Eight protons and nine neutrons in the 0g9/2 shell with a hexadecapole force: bounds on the lowest I = 7/2, T = 1/2 level

Eight protons and nine neutrons occupy one j = 9/2 orbit, a finite basis of 20 states. In MeV,
H = −n₀ − 0.6 n₁ − 0.02 n₂ + 0.4 n₃ + 0.41 n₄ + 0.02 n₅ − 0.38 n₆ − 0.26 n₇ + 0.43 n₈ − 0.13 n₉,
where n_J counts the pairs of angular momentum J = 0, …, 9 (isospin 1 for even J, 0 for odd). The pair energies are those of a pure hexadecapole–hexadecapole attraction, rounded. Bound E, the lowest of the three levels with total spin I = 7/2 and isospin T = 1/2.

Bounds are rounded outwards (lower ones down, upper ones up), and the certificate's collected terms down. Gaps and percentages come from the printed numbers.

⟨H⟩ depends only on the mean n_J ≥ 0, so minimizing it under any conditions that every state obeys bounds E from below. There are 17·16/2 = 136 pairs, so E ≥ 136·(−1) = −136. Written as a sum over pairs, T² fixes Y = n₀ + n₂ + n₄ + n₆ + n₈ at T(T + 1)/2 + 3·17·15/8 = 96. Likewise I² fixes X = 2 n₁ + 6 n₂ + 12 n₃ + 20 n₄ + 30 n₅ + 42 n₆ + 56 n₇ + 72 n₈ + 90 n₉ at I(I + 1) + 17·15·j(j + 1) = 63/4 + 25245/4 = 6327. These sum rules give −60.95, at n₀ = 435/14, n₆ = 909/14 and n₉ = 40.

The square of the rank-k multipole operator (k = 2, …, 9) can't be negative. Recoupled into pairs, it is G_k = 17 + 2 Σ R_k(J) n_J ≥ 0, with R_k(J) = −10(−1)^J{9/2 9/2 J; 9/2 9/2 k} (a 6j symbol). The isovector one (k ≥ 1) is G′_k = 51 + 2 (Σ_(J even) − 3 Σ_(J odd)) R_k(J) n_J ≥ 0. The three holes form pairs too. In a channel of w = 2J + 1 (singlet) or 3(2J + 1) (triplet) states, reordering the operators counts h_J = n_J + w(1 − 2·17/20) ≥ 0 of them, so n₀ ≥ 21/10, n₁ ≥ 21/10, n₂ ≥ 21/2, n₃ ≥ 49/10, n₄ ≥ 189/10, n₅ ≥ 77/10, n₆ ≥ 273/10, n₇ ≥ 21/2, n₈ ≥ 357/10 and n₉ ≥ 133/10. The SO(5) quasi-spin Casimir gives n₀ = [(17 − v)(9 − v)/4 + t(t + 1) − 3/4]/10 at seniority v and reduced isospin t. State counting allows (v, t) = (3, 1/2), so n₀ = 21/10.

Of these 28 inequalities the minimum violates 17. Each step imposes the violated one that raises the bound most. Only the closest runners-up are named, and bounds come from the unrounded minima.
1. G₇ = 17 − (43758 n₀ − 5746 n₁ − 21216 n₂ + 11424 n₃ + 11288 n₄ − 19176 n₅ + 12597 n₆ − 4603 n₇ + 927 n₈ − 81 n₉)/21879 is −82.4 there. Imposing G₇ ≥ 0 gives E ≥ −35.50, at n₁ ≈ 5.09, n₂ ≈ 23.82, n₆ ≈ 72.18 and n₉ ≈ 34.91. In its place, n₄ ≥ 189/10 would give −39.88, G′₇ (which was −49) would give −45.17 and G′₁ (which was −227) would give −46.47.
2. Imposing n₄ ≥ 189/10 gives E ≥ −18.31, at n₁ ≈ 0.335, n₂ ≈ 23.88, n₄ = 189/10, n₆ ≈ 53.22 and n₉ ≈ 39.66. In its place, n₈ ≥ 357/10 would give −20.82, G₆ (which was −65) would give −22.49 and G′₁ (which was −155) would give −27.38.
3. Imposing n₈ ≥ 357/10 gives E ≥ −3.63, at n₁ ≈ 18.81, n₂ ≈ 8.46, n₄ = 189/10, n₆ ≈ 32.94, n₈ = 357/10 and n₉ ≈ 21.19. In its place, G′₁ (which was −222) would give −6.41.
4. Imposing n₃ ≥ 49/10 gives E ≥ 2.43, at n₁ ≈ 13.42, n₂ ≈ 11.04, n₃ = 49/10, n₄ = 189/10, n₆ ≈ 30.36, n₈ = 357/10 and n₉ ≈ 21.68. In its place, G′₄ (which was −53) would give −0.21.
5. Imposing n₅ ≥ 77/10 gives E ≥ 3.99, at n₁ ≈ 9.69, n₂ ≈ 7.31, n₃ = 49/10, n₄ = 189/10, n₅ = 77/10, n₆ ≈ 34.09, n₈ = 357/10 and n₉ ≈ 17.71. In its place, G′₄ (which was −24) would give 3.87.
6. Imposing n₂ ≥ 21/2 gives E ≥ 4.58, at n₀ ≈ 2.97, n₁ ≈ 6.97, n₂ = 21/2, n₃ = 49/10, n₄ = 189/10, n₅ = 77/10, n₆ ≈ 27.93, n₈ = 357/10 and n₉ ≈ 20.43. In its place, n₀ ≥ 21/10 would give 4.41.
7. Imposing n₀ ≤ 21/10 gives E ≥ 4.92, at n₀ = 21/10, n₁ ≈ 7.38, n₂ = 21/2, n₃ = 49/10, n₄ = 189/10, n₅ = 77/10, n₆ = 144/5, n₈ = 357/10 and n₉ ≈ 20.02. In its place, G₅ (which was −11) would give 4.85.
8. Imposing n₇ ≥ 21/2 gives E ≥ 5.46, at n₀ = 21/10, n₁ = 183/55, n₂ = 21/2, n₃ = 49/10, n₄ = 189/10, n₅ = 77/10, n₆ = 144/5, n₇ = 21/2, n₈ = 357/10 and n₉ ≈ 13.57. In its place, G′₂ (which was −73) would give 5.46.
Now all 28 hold, and G₇ is no longer tight. For a certificate, subtract the conditions with rounded multipliers, collect terms, and give all 136 pairs the lowest coefficient:
H ≥ H − 0.9075 h₄ − 0.64977 h₈ − 0.94659 h₃ − 0.47045 h₅ − 0.55227 h₂ − 0.39568 (21/10 − n₀) − 0.051591 h₇ − 0.0063636 (Y − 96) − 0.0053409 (X − 6327)
≥ 88.52168 − 0.61069 n₀ − 0.61069 n₁ − 0.61068 n₂ − 0.61069 n₃ − 0.61069 n₄ − 0.61068 n₅ − 0.61069 n₆ − 0.61069 n₇ − 0.61068 n₈ − 0.61069 n₉
≥ 88.52168 − 136·0.61069 ≥ 5.46.
Leaving out one group at a time, the linear program falls to 1.32 without the hole pairs and to 4.94 without seniority, and can spare the G′_k, the even-rank G_k or the odd-rank G_k.

Trial states in this sector bound E from above. One of greatest G₂, with n_J ≈ 2.10, 2.74, 10.87, 5.68, 19.01, 7.78, 27.32, 10.50, 36.69, 13.30, gives E ≤ 7.21. The best I = 7/2, T = 1/2 vector in 29 determinants (30 ms), with n_J ≈ 2.10, 2.94, 10.51, 4.98, 18.98, 8.09, 28.58, 10.68, 35.84, 13.30, gives E ≤ 5.91. The best vector's excess of 0.45 MeV over 5.46 comes from the certificate's terms (multiplier times value in the unrounded state), led by 0.47045·0.390 for h₅ (41%), 0.64977·0.140 for h₈ (20%), 0.94659·0.0845 for h₃ (18%), 0.9075·0.0763 for h₄ (15%) and 0.051591·0.185 for h₇ (2%). The other 4% is rounding and smaller terms.

For O of the form a†a†a† (T1) or a†a†a (T2), the three-body terms of O†O + OO† ≥ 0 cancel, which leaves 49 matrix conditions on the n_J, of size ≤ 10. Step 8 violates five, above all T2 at rank 5/2 and isospin 1/2. With all 49, a minimum (uncertified) has n_J ≈ 2.10, 3.25, 10.50, 4.90, 18.90, 7.70, 28.80, 10.70, 35.70, 13.45.
conditions | E ≥ | gap | time
sum rules | −60.95 | 7189% | <1 ms
linear program | 5.46 | 48% | 3 ms
+ T1 | 5.46 | 48% | 20 ms
+ T2 | 5.47 | 47% | 60 ms
Gaps to the upper bound are shares of the 0.93 MeV of binding below 6.84, the mean energy of all T = 1/2 states. So 5.47 ≤ E ≤ 5.91 MeV, with the lower bound from the T2 row, whose own certificate isn't printed.

Adding ⟨H⟩ ≤ 5.91 and extremizing each n_J encloses its mean in the true lowest state.
J | linear program | + T1, T2
0 | 2.10 to 2.10 | 2.10 to 2.10
1 | 2.68 to 3.56 | 2.68 to 3.43
2 | 10.50 to 11.30 | 10.50 to 11.30
3 | 4.90 to 5.37 | 4.90 to 5.37
4 | 18.90 to 19.39 | 18.90 to 19.39
5 | 7.70 to 8.60 | 7.70 to 8.60
6 | 28.00 to 28.80 | 28.00 to 28.80
7 | 10.50 to 11.42 | 10.50 to 11.42
8 | 35.70 to 36.38 | 35.70 to 36.29
9 | 13.30 to 13.90 | 13.30 to 13.90
An average state of this isospin has n₁ = 24/11, so the lowest one has at least 1.2 times as many J = 1 pairs.